Temple and Schur bounds for Cu₄Fe₂ as a doubly bridged pair of triangles

Sites 1, 6 are Fe³⁺ (s = 5/2); sites 2, 3, 4, 5 are Cu²⁺ (s = 1/2). H = Σ J Sᵢ·Sⱼ over 8 bonds (model values, cm⁻¹):
J = 30 on 2–5, 3–4
J = 20 on 1–2, 1–3, 5–6
J = 16 on 4–6
J = −10 on 2–3, 4–5
Bound E(S), the lowest energy of total spin S, and find the ground state's spin.

Bounds are rounded outwards (lower ones down, upper ones up), and the terms of Schur's sum are rounded up. Errors and differences come from the printed numbers.

With S(…) summing spins, H is H₀ = −10 S₂·S₃ + 20 S₁·S(2,3) − 10 S₄·S₅ + 16 S(4,5)·S₆ plus V = 30 S₂·S₅ + 30 S₃·S₄ + 4 S₅·S₆. If S(2,3), S(1,2,3), S(4,5) and S(4,5,6) have spins a, b, c and d, H₀ has Kambe's levels ε = −15 a(a+1) + 10 b(b+1) − 13 c(c+1) + 8 d(d+1) − 142.5. Piece by piece,
  4 S₅·S(2,6) ≥ −4×(1/2)×(3 + 1) = −8
  26 S₂·S₅ ≥ −26×(1/2)×(1/2 + 1) = −19.5
  30 S₃·S₄ ≥ −30×(1/2)×(1/2 + 1) = −22.5
Pairs in several pieces get their full J: 26 + 4 = 30 on 2–5. So V ≥ −8 − 19.5 − 22.5 = −50.

By Weyl, a sector's nth level is at least its nth ε − 50; ρ is this bound for n = 2. Its first Kambe state has ⟨H⟩ = η ≥ E, where each bond of V adds J × projection factors × the dot product of the groups it joins. V's squared elements w to other states follow from 6j symbols, and only nonzero ones are listed. Temple gives E ≥ η − Σw/(ρ − η) if η < ρ. The Schur complement gives E ≥ L if L < ρ and Σ w/(ε − 50 − L) ≤ η − L.

S = 0, 6 multiplets: (a, b, c, d) = (1, 3/2, 1, 3/2) at ε = −131, (1, 5/2, 1, 5/2) at −41, (1, 5/2, 0, 5/2) at −15, (0, 5/2, 1, 5/2) at −11, …
  η = −131 + 30×(−1/5)×(−1/5)×(−15/4) + 30×(−1/5)×(−1/5)×(−15/4) + 4×(1/2)×(−7/2) = −147, and ρ = −91.
  To (1, 5/2, 1, 5/2) at −41: w = (30 + 30)²×49/600 = 294
  To (0, 5/2, 0, 5/2) at 15: w = (30 + 30)²×1/24 = 150
  Temple: E ≥ −147 − 444/56 ≥ −154.93.
  Schur: L = −153.02 works, as 294/62.02 + 150/118.02 ≤ 4.741 + 1.271 = 6.012 ≤ 6.02.

S = 1, 14 multiplets: (a, b, c, d) = (1, 3/2, 1, 3/2) at ε = −131, (1, 3/2, 1, 5/2) at −91, (1, 5/2, 1, 3/2) at −81, (1, 3/2, 0, 5/2) at −65, …
  η = −131 + 30×(−1/5)×(−1/5)×(−11/4) + 30×(−1/5)×(−1/5)×(−11/4) + 4×(1/2)×(−7/2) = −144.6, and ρ = −141.
  To (1, 3/2, 1, 5/2) at −91: w = (30 + 30)²×21/2500 = 30.24
  To (1, 5/2, 1, 3/2) at −81: w = (30 + 30)²×21/2500 = 30.24
  To (1, 5/2, 1, 5/2) at −41: w = (30 + 30)²×343/5000 = 246.96
  To (0, 5/2, 0, 5/2) at 15: w = (30 + 30)²×7/200 = 126
  Temple: E ≥ −144.6 − 433.44/3.6 ≥ −265.00, worse than Weyl's −181.
  Schur: L = −153.41 works, as 30.24/12.41 + 30.24/22.41 + 246.96/62.41 + 126/118.41 ≤ 2.437 + 1.35 + 3.958 + 1.065 = 8.81 ≤ 8.81.

S = 2, 16 multiplets: (a, b, c, d) = (1, 3/2, 1, 3/2) at ε = −131, (1, 3/2, 1, 5/2) at −91, (1, 5/2, 1, 3/2) at −81, (1, 3/2, 0, 5/2) at −65, …
  η = −131 + 30×(−1/5)×(−1/5)×(−3/4) + 30×(−1/5)×(−1/5)×(−3/4) + 4×(1/2)×(−7/2) = −139.8, and ρ = −141.
  To (1, 3/2, 1, 5/2) at −91: w = (30 + 30)²×49/2500 = 70.56
  To (1, 5/2, 1, 3/2) at −81: w = (30 + 30)²×49/2500 = 70.56
  To (1, 5/2, 1, 5/2) at −41: w = (30 + 30)²×343/7500 = 164.64
  To (0, 5/2, 0, 5/2) at 15: w = (30 + 30)²×7/300 = 84
  Temple fails, as η ≥ ρ.
  Schur: L = −152.57 works, as 70.56/11.57 + 70.56/21.57 + 164.64/61.57 + 84/117.57 ≤ 6.099 + 3.272 + 2.675 + 0.715 = 12.761 ≤ 12.77.

S = 3, 16 multiplets: (a, b, c, d) = (1, 3/2, 1, 3/2) at ε = −131, (1, 3/2, 1, 5/2) at −91, (1, 5/2, 1, 3/2) at −81, (1, 3/2, 0, 5/2) at −65, …
  η = −131 + 30×(−1/5)×(−1/5)×(9/4) + 30×(−1/5)×(−1/5)×(9/4) + 4×(1/2)×(−7/2) = −132.6, and ρ = −141.
  To (1, 3/2, 1, 5/2) at −91: w = (30 + 30)²×14/625 = 80.64
  To (1, 5/2, 1, 3/2) at −81: w = (30 + 30)²×14/625 = 80.64
  To (1, 5/2, 1, 5/2) at −41: w = (30 + 30)²×49/2500 = 70.56
  To (0, 5/2, 0, 5/2) at 15: w = (30 + 30)²×1/100 = 36
  Temple fails, as η ≥ ρ.
  Schur: L = −148.88 works, as 80.64/7.88 + 80.64/17.88 + 70.56/57.88 + 36/113.88 ≤ 10.2336 + 4.5101 + 1.2191 + 0.3162 = 16.279 ≤ 16.28.

Diagonalization certifies −151.147 ≤ E(0) ≤ −151.146. Errors from that upper end, relative to η − E ≈ −147 + 151.146 = 4.146, with Schur and Ritz keeping the lowest Kambe states exactly:
  Weyl: ≥ −181 (720%)
  Temple: ≥ −154.93 (91%)
  1 state: ≥ −153.02 (45%), ≤ −147 (100%)
  2 states: ≥ −151.67 (13%), ≤ −149.79 (33%)
  3 states: ≥ −151.66 (12%), ≤ −149.80 (32%)
  5 states: ≥ −151.159 (0.31%), ≤ −151.086 (1.4%)

For other spins Weyl gives E(4) ≥ −141 from (1, 3/2, 1, 5/2), E(5) ≥ −91 from (1, 5/2, 1, 5/2), E(6) ≥ −35 from (1, 5/2, 1, 7/2), and no less for the rest. That leaves S = 0, 1 and 2 open. With every sector diagonalized, E(0) ≤ −151.146 and any other spin has E ≥ −149.407, so 0 is lowest, by at least 1.739 cm⁻¹.